Building the Kantorovich potential of six electrons on 12 sites of a face-centred cubic lattice

A finite lattice model has six electrons, at most one per site. With coordinates in units of 1/√2, the sites are A (2,2,0), B (2,1,1), C (1,2,1), D (3,2,1), E (2,3,1), F (2,0,2), G (1,1,2), H (0,2,2), J (2,2,2), K (3,3,2), L (2,1,3), M (1,2,3). The Coulomb pair energy 100/r is rounded to w = 100, 71, 58, 50, 45 at squared distances r² = 1, 2, 3, 4, 5. The mean occupations are ρ = A 0.3, B 0.7, C 0.7, D 0.5, E 0.5, F 0.3, G 0.7, H 0.3, J 0.9, K 0.3, L 0.4, M 0.4. A plan is a mixture of configurations (lists of occupied sites) with these means, and V is the least mean repulsion of any plan. No quantum state with these occupations has less.

The pair energies are
    B   C   D   E   F   G   H   J   K   L   M
A 100 100 100 100  50  58  50  71  58  45  45
B     100 100  71 100 100  58 100  58  71  58
C          71 100  58 100 100 100  58  58  71
D             100  58  58  45 100 100  58  50
E                  45  58  58 100 100  50  58
F                     100  50  71  45 100  58
G                         100 100  50 100 100
H                              71  45  58 100
J                                 100 100 100
K                                      58  58
L                                         100

Given any potential u on the sites, call a configuration's repulsion minus its sum of u its net energy. If c is the lowest of the 924 net energies, averaging gives V ≥ c + Σ u_i ρ_i. Start from u = 0. The lowest configurations are ADFHKM, AEFHKL, so V ≥ c = 100 + 50 + 50 + 58 + 45 + 58 + 45 + 100 + 50 + 50 + 45 + 58 + 45 + 100 + 58 = 912.

If every lowest configuration has at most k electrons in a set S, but ρ(S) > k, raising u on S by δ gains δ(ρ(S) − k), until a fuller configuration ties. Each step scans many sets for an S with a large gain. It lists the configurations that are lowest, then one that ties with them soonest and its present net energy.
1. S = ABCDEGJ has ρ = 4.3 but gets 2 from ADFHKM, AEFHKL. ADEFHL has 3 there, at 967, so δ = 55. Now u = (55, 55, 55, 55, 55, 0, 55, 0, 55, 0, 0, 0), c = 802, V ≥ 1038.5.
2. S = BCGJ has ρ = 3 but gets at most 1 from ADEFHL, ADEFHM, ADFGHK, ADFHKM, AEFGHK, AEFHKL. ABEGHK has 2 there, at 1064 − 55 − 55 − 55 − 55 = 844, so δ = 42. Now u = (55, 97, 97, 55, 55, 0, 97, 0, 97, 0, 0, 0), c = 760, V ≥ 1122.5.
3. S = BCFGHJLM has ρ = 4.4 but gets at most 4 from ABEGHK, ABGHKL, ACDFGK, ACFGKM, ADFGHK, AEFGHK. BCFGKM has 5 there, at 1114 − 97 − 97 − 97 = 823, so δ = 63. Now u = (55, 160, 160, 55, 55, 63, 160, 63, 160, 0, 63, 63), c = 508, V ≥ 1147.7.
4. S = DEJKLM has ρ = 3 but gets 2 from ABGHKL, ACFGKM, BCFGKM, BCFHJK, BCFHKL, BCFHKM, BCGHKL. BCDHJL has 3 there, at 1190 − 160 − 160 − 55 − 63 − 160 − 63 = 529, so δ = 21. Now u = (55, 160, 160, 76, 76, 63, 160, 63, 181, 21, 84, 84), c = 466, V ≥ 1168.7.
5. S = DEJK has ρ = 2.2 but gets at most 2 from ABGHKL, ACFGKM, BCDHJL, BCEFJM, BCFGKM, BCFHJK, BCFHKL, BCFHKM, BCFJKM, BCGHKL, BCHJKL, BDEGHL, CDEFGM. DEFGHJ has 3 there, at 1114 − 76 − 76 − 63 − 160 − 63 − 181 = 495, so δ = 29. Now u = (55, 160, 160, 105, 105, 63, 160, 63, 210, 50, 84, 84), c = 408, V ≥ 1174.5.
6. S = ABCGJ has ρ = 3.3 but gets at most 3 from BCDHJL, BCEFJM, BCFHJK, BCFJKM, BCHJKL, BDEGHL, CDEFGM, DEFGHJ. ABGHJK has 4 there, at 1119 − 55 − 160 − 160 − 63 − 210 − 50 = 421, so δ = 13. Now u = (68, 173, 173, 105, 105, 63, 173, 63, 223, 50, 84, 84), c = 369, V ≥ 1178.4.
7. S = ADEGLM has ρ = 2.8 but gets at most 2 from ABGHJK, ACFGJK, BCDHJL, BCEFJM, BCFHJK, BCFJKM, BCHJKL. BCDGKM has 3 there, at 1132 − 173 − 173 − 105 − 173 − 50 − 84 = 374, so δ = 5. Now u = (73, 173, 173, 110, 110, 63, 178, 63, 223, 50, 89, 89), c = 359, V ≥ 1182.4.
8. S = ADEJKLM has ρ = 3.3 but gets 3 from ABGHJK, ACFGJK, BCDGKM, BCDHJL, BCEFJM, BCEGKL, BEGHJL, CDFGJM. ABGJKM has 4 there, at 1156 − 73 − 173 − 178 − 223 − 50 − 89 = 370, so δ = 11. Now u = (84, 173, 173, 121, 121, 63, 178, 63, 234, 61, 100, 100), c = 326, V ≥ 1185.7.

No set is short now, yet the lowest configurations still can't be mixed into ρ. Maximizing over all potentials at once, a linear program, gives u = (87, 176, 176, 121, 121, 63, 181, 63, 234, 58, 100, 100), c = 320 and V ≥ 1186. Its lowest configurations do yield a plan, which attains that bound:
probability | configuration | repulsion | sum of u
0.2 | ACFGJK | 1119 | 799
0.2 | BCDHJL | 1190 | 870
0.1 | ABEGJM | 1219 | 899
0.1 | BCDGKM | 1132 | 812
0.1 | BCEFJM | 1190 | 870
0.1 | BDEGJM | 1253 | 933
0.1 | BEGHJL | 1195 | 875
0.1 | CDEGJL | 1253 | 933
Hence V = 0.2·1119 + 0.2·1190 + 0.1·1219 + 0.1·1132 + 0.1·1190 + 0.1·1253 + 0.1·1195 + 0.1·1253 = 1186, which is 147.01 below the mean field, Σ_{i<j} w_ij ρ_i ρ_j = 1333.01. Relative to that 147.01, the gap was 186% initially, 43% after step 2, 12% after step 4, 5.2% after step 6 and 0.20% after step 8.

Since c doesn't depend on ρ, the same u is a tangent bound for every other density:
charge moved | tangent bound | exact | an optimal plan
0.1 from C to G | 1186 + 0.1·5 = 1186.5 | 1186.5 | 0.2 ACFGJK + 0.15 BCDHJL + 0.15 BDEGJM + 0.15 BEGHJL + 0.05 ABEGJM + 0.05 ABGJKM + 0.05 BCDEGL + 0.05 BCDGKM + 0.05 BCEFJM + 0.05 CDEGJL + 0.05 CDFGJM
0.2 from K to G | 1186 + 0.2·123 = 1210.6 | 1211.9 | 0.2 BCEGJL + 0.2 CDFGJM + 0.1 ABEGJM + 0.1 ABGHJK + 0.1 ACDFGJ + 0.1 BCDEGM + 0.1 BCDHJL + 0.1 BEGHJL
0.4 from D to H | 1186 − 0.4·58 = 1162.8 | 1174.6 | 0.2 ACFGJM + 0.2 BCEHJL + 0.2 BEGHJL + 0.1 ABGHJK + 0.1 BCEGKM + 0.1 BCGHJK + 0.1 CDFHJM
0.6 from C to K | 1186 − 0.6·118 = 1115.2 | 1140.6 | 0.2 BEGJKL + 0.1 ABGJKM + 0.1 ABHJKL + 0.1 ADFGJK + 0.1 BDEGKM + 0.1 BDGHJK + 0.1 BEHJKL + 0.1 CDFJKM + 0.1 DEFGJM